A lower bound worked in full for SeCl at 4.3 Å, (5e, 4o)

The bond is stretched from 2.14 to 4.3 Å. H is the Coulomb Hamiltonian of 5 electrons in the 4 natural orbitals of a ²B₁ CASSCF/cc-pVDZ solution, with 23 inner orbitals (12 a₁, 1 a₂, 5 b₁, 5 b₂) kept full.

Orbitals (C2v labels; main atomic weights):
1 (b₂): π*; Se 4p 64%, Cl 3p 36%
2 (a₁): σ; Cl 3p 51%, Se 4p 49%
3 (b₁): Se 4pπ
4 (a₁): σ*; Se 4p 51%, Cl 3p 49%

With E_pq = Σ_σ a†_pσ a_qσ, and leaving out the constant energy of the nuclei and inner orbitals, H = Σ h_pq E_pq + ½ Σ (pq|rs)(E_pq E_rs − δ_qr E_ps). The integrals below, rounded to whole millihartrees (mEh), define this finite model, whose lower bounds say nothing about the continuum. Those not related to them by permutation symmetry are zero.
h₁₁ = −1512, h₂₂ = −1407, h₃₃ = −1479, h₄₄ = −1401, h₂₄ = 87
(11|11) = 298, (22|22) = 307, (33|33) = 434, (44|44) = 312, (11|22) = 268, (11|33) = 285, (11|44) = 272, (22|33) = 250, (22|44) = 309, (33|44) = 257
(12|12) = 13, (13|13) = 16, (14|14) = 14, (23|23) = 12, (24|24) = 178, (34|34) = 13
(11|24) = −17, (12|14) = −2, (22|24) = 29, (23|34) = −12, (24|33) = −130, (24|44) = 25

Enclose its lowest doublet energy E by a trial state and a certificate short enough to check.

Energy bounds are rounded outwards (lower ones down, upper ones up), and floors on eigenvalues and the certificate's constant are rounded down. Gaps come from the printed energies.

The determinant Φ with occupations |2210⟩ has E₀ = 2h₁₁ + 2h₂₂ + h₃₃ + (11|11) + (22|22) + 4(11|22) + 2(11|33) + 2(22|33) − 2(12|12) − (13|13) − (23|23) = −4624. These orthogonal functions have its spin:
E₄₂²Φ/2, with coupling to Φ (24|24) = 178, lies −2h₂₂ + 2h₄₄ − (22|22) + (44|44) − 4(11|22) + 4(11|44) − 2(22|33) + 2(33|44) + 2(12|12) − 2(14|14) + (23|23) − (34|34) = 44 above it
E₄₃E₃₂Φ, with squared norm 2 and coupling to Φ h₂₄ + 2(11|24) − (12|14) + (22|24) + (23|34) + (24|33) = −58
On Φ and these, H − E₀ has the lower triangle [0; 178, 44; −58, −26, −96]. The coefficients 1, −0.85, 0.16 give E ≤ −4624 − 284.7556/1.7737 ≤ −4784.54. Full CI, which is numerically exact, gives E ≤ −4792.886, so the correlation energy E₀ − E is 168.886 mEh.

On 5 electrons, H is a sum over pairs of K = (h + h′)/4 + v, where h and h′ act on the pair's two electrons and v is their repulsion. A doublet has on average 4 singlet and 6 triplet pairs. Each costs at least K's lowest eigenvalue for its spin (the D condition). The normalized pair 11 has 2×(−1512)/4 + 298 = −458.0, and 12 has (−1512 − 1407)/4 + 268 ± 13. Here are K's blocks, as rounded lower triangles, each with a floor on its eigenvalues that was proved by exact elimination.
Singlet 11, 22, 24, 33, 44: [−458.0; 13.0, −396.5; −2.8, 71.8, −215.0; 16.0, 12.0, −17.0, −305.5; 14.0, 178.0, 66.1, 13.0, −388.5] ≥ −570.7
Singlet 12, 14: [−448.8; 2.8, −442.3] ≥ −449.9
Singlet 13: at least −446.8
Singlet 23, 34: [−459.5; −120.3, −450.0] ≥ −575.2
Triplet 12, 14: [−474.8; 6.8, −470.3] ≥ −479.8
Triplet 13: at least −478.8
Triplet 23, 34: [−483.5; 96.3, −476.0] ≥ −576.2
Triplet 24: −571.0
So E ≥ −4×575.2 − 6×576.2 = −5758.0, a gap of 571% of the correlation energy.

Holes give the Q condition. The full shell has the Fock elements F₁₁ = −1512 + 298 + 2×268 − 13 + 2×285 − 16 + 2×272 − 14 = 393, F₂₂ = −1407 + 307 + 2×268 − 13 + 2×250 − 12 + 2×309 − 178 = 351, F₃₃ = −1479 + 434 + 2×285 − 16 + 2×250 − 12 + 2×257 − 13 = 498, F₄₄ = −1401 + 312 + 2×272 − 14 + 2×309 − 178 + 2×257 − 13 = 382 and F₂₄ = −139, and the energy tr(h + F) = −4175. Its 3 holes have −F for h and the same repulsion, and form 1.5 singlet and 1.5 triplet pairs.
Singlet 11, 22, 24, 33, 44: [−95.0; 13.0, −44.0; −2.8, 139.3, 120.5; 16.0, 12.0, −17.0, −64.0; 14.0, 178.0, 133.6, 13.0, −70.0] ≥ −235.6
Singlet 12, 14: [−91.0; 50.5, −101.5] ≥ −147.1
Singlet 13: −144.5
Singlet 23, 34: [−162.5; −72.5, −170.0] ≥ −238.9
Triplet 12, 14: [−117.0; 54.5, −129.5] ≥ −178.2
Triplet 13: −176.5
Triplet 23, 34: [−186.5; 48.5, −196.0] ≥ −240.0
Triplet 24: −235.5
So E ≥ −4175 − 1.5×238.9 − 1.5×240.0 ≥ −4893.4, a gap of 60%.

Subtracting squares first does better. Let γ_pq = ⟨E_pq⟩ and Γ_pq,rs = Σ_στ ⟨a†_pσ a†_qτ a_sτ a_rσ⟩ = Γ_qp,sr = Γ_rs,pq in a real state, so that ⟨H⟩ = Σ h_pq γ_pq + ½ Σ (pr|qs) Γ_pq,rs. ‖B‖² is ⟨B†B⟩ summed over any spin components, and P†_pq = a†_p↑a†_q↓ + a†_q↑a†_p↓ (one term if p = q).
s₁ = ‖E₂₄ − 0.98E₃₃ + 0.88E₄₂ + 0.91‖² = 0.8281 + 0.7744γ₂₂ − 0.8232γ₃₃ + γ₄₄ + 3.4216γ₂₄ + 1.7744Γ₂₄,₄₂ + 0.9604Γ₃₃,₃₃ + 1.76Γ₂₂,₄₄ − 3.6848Γ₂₃,₄₃
s₂ = ‖P†₂₂ + 0.97P†₂₄ + 0.87P†₄₄‖² = 3.6387 − 1.9409γ₂₂ − 1.6978γ₄₄ − 3.6278γ₂₄ + 0.5Γ₂₂,₂₂ + 0.9409Γ₂₄,₂₄ + 0.9409Γ₂₄,₄₂ + 0.37845Γ₄₄,₄₄ + 1.94Γ₂₂,₂₄ + 0.87Γ₂₂,₄₄ + 1.6878Γ₂₄,₄₄
s₃ = ‖P†₁₄ − 0.78P†₁₂‖² = 3.2168 − 1.6084γ₁₁ − 0.6084γ₂₂ − γ₄₄ + 1.56γ₂₄ + 0.6084Γ₁₂,₁₂ + 0.6084Γ₁₂,₂₁ + Γ₁₄,₁₄ + Γ₁₄,₄₁ − 1.56Γ₁₂,₁₄ − 1.56Γ₁₂,₄₁
s₄ = ‖P†₁₃‖² = 2 − γ₁₁ − γ₃₃ + Γ₁₃,₁₃ + Γ₁₃,₃₁
s₅ = ‖P†₄₄ + 0.94P†₂₂ + 0.41P†₁₁‖² = 2.0517 − 0.1681γ₁₁ − 0.8836γ₂₂ − γ₄₄ + 0.08405Γ₁₁,₁₁ + 0.4418Γ₂₂,₂₂ + 0.5Γ₄₄,₄₄ + 0.3854Γ₁₁,₂₂ + 0.41Γ₁₁,₄₄ + 0.94Γ₂₂,₄₄
s₆ = ‖P†₃₃ + 0.44P†₁₁‖² = 1.1936 − 0.1936γ₁₁ − γ₃₃ + 0.0968Γ₁₁,₁₁ + 0.5Γ₃₃,₃₃ + 0.44Γ₁₁,₃₃
s₇ = ‖P†₁₂ + 0.78P†₁₄‖² = 3.2168 − 1.6084γ₁₁ − γ₂₂ − 0.6084γ₄₄ − 1.56γ₂₄ + Γ₁₂,₁₂ + Γ₁₂,₂₁ + 0.6084Γ₁₄,₁₄ + 0.6084Γ₁₄,₄₁ + 1.56Γ₁₂,₁₄ + 1.56Γ₁₂,₄₁

In ⟨H⟩ − 56s₁ − 39s₂ − 8.9s₃ − 14.9s₄ − 26s₅ − 22.1s₆ − 6.4s₇, these coefficients change:
constant: −0.8281×56 − 3.6387×39 − 3.2168×8.9 − 2×14.9 − 2.0517×26 − 1.1936×22.1 − 3.2168×6.4 ≥ −347.03
γ₁₁: −1512 + 1.6084×8.9 + 14.9 + 0.1681×26 + 0.1936×22.1 + 1.6084×6.4 ≈ −1463.84
γ₂₂: −1407 − 0.7744×56 + 1.9409×39 + 0.6084×8.9 + 0.8836×26 + 6.4 ≈ −1339.88
γ₃₃: −1479 + 0.8232×56 + 14.9 + 22.1 ≈ −1395.9
γ₄₄: −1401 − 56 + 1.6978×39 + 8.9 + 26 + 0.6084×6.4 ≈ −1351.99
γ₂₄: 174 − 3.4216×56 + 3.6278×39 − 1.56×8.9 + 1.56×6.4 ≈ 119.97
Γ₁₁,₁₁: 149 − 0.08405×26 − 0.0968×22.1 ≈ 144.68
Γ₁₂,₁₂: 268 − 0.6084×8.9 − 6.4 ≈ 256.19
Γ₁₂,₂₁: 13 − 0.6084×8.9 − 6.4 ≈ 1.19
Γ₁₃,₁₃: 285 − 14.9 = 270.1
Γ₁₃,₃₁: 16 − 14.9 = 1.1
Γ₁₄,₁₄: 272 − 8.9 − 0.6084×6.4 ≈ 259.21
Γ₁₄,₄₁: 14 − 8.9 − 0.6084×6.4 ≈ 1.21
Γ₂₂,₂₂: 153.5 − 0.5×39 − 0.4418×26 ≈ 122.51
Γ₂₄,₂₄: 309 − 0.9409×39 ≈ 272.3
Γ₂₄,₄₂: 178 − 1.7744×56 − 0.9409×39 ≈ 41.94
Γ₃₃,₃₃: 217 − 0.9604×56 − 0.5×22.1 ≈ 152.17
Γ₄₄,₄₄: 156 − 0.37845×39 − 0.5×26 ≈ 128.24
Γ₁₁,₂₂: 13 − 0.3854×26 ≈ 2.98
Γ₁₁,₃₃: 16 − 0.44×22.1 ≈ 6.28
Γ₁₁,₄₄: 14 − 0.41×26 = 3.34
Γ₁₂,₁₄: −34 + 1.56×8.9 − 1.56×6.4 = −30.1
Γ₁₂,₄₁: −4 + 1.56×8.9 − 1.56×6.4 = −0.1
Γ₂₂,₂₄: 58 − 1.94×39 = −17.66
Γ₂₂,₄₄: 178 − 1.76×56 − 0.87×39 − 0.94×26 = 21.07
Γ₂₃,₄₃: −260 + 3.6848×56 ≈ −53.65
Γ₂₄,₄₄: 50 − 1.6878×39 ≈ −15.82
Sharing each, unrounded, among its equal moments gives new integrals, and a new K.
Singlet 11, 22, 24, 33, 44: [−442.57; 2.98, −424.92; −2.83, 8.72, −358.73; 6.28, 12.00, −16.97, −393.62; 3.34, 21.07, 10.02, 13.00, −419.52] ≥ −443.56
Singlet 12, 14: [−443.56; −0.10, −443.55] ≥ −443.66
Singlet 13: at least −443.74
Singlet 23, 34: [−421.95; −23.83, −416.97] ≥ −443.42
Triplet 12, 14: [−445.93; 0.00, −445.96] ≥ −445.96
Triplet 13: at least −445.94
Triplet 23, 34: [−445.95; −0.17, −442.97] ≥ −445.96
Triplet 24: at least −442.61
So E ≥ −347.03 − 4×443.74 − 6×445.96 = −4797.75, a gap of 2.9%, and with the short trial state −4797.75 ≤ E ≤ −4784.54.

What each square buys, with the weights optimized afresh each time:
square | E ≥ with those up to it | E ≥ with all but it
s₁ | −5042 | −5084
s₂ | −4847.7 | −4972.2
s₃ | −4832.6 | −4814.8
s₄ | −4820.3 | −4815.6
s₅ | −4816.1 | −4819.1
s₆ | −4810.7 | −4816.0
s₇ | −4797.0 | −4810.7

A semidefinite program over all squares of aa, a†a† and a†a (DQG) certifies −4793.291 (a gap of 0.24%, in 0.02 s). Adding T1 and T2′, the sums of two squares of cubic operators whose three-electron terms cancel, gives −4792.887 (exact but for rounding).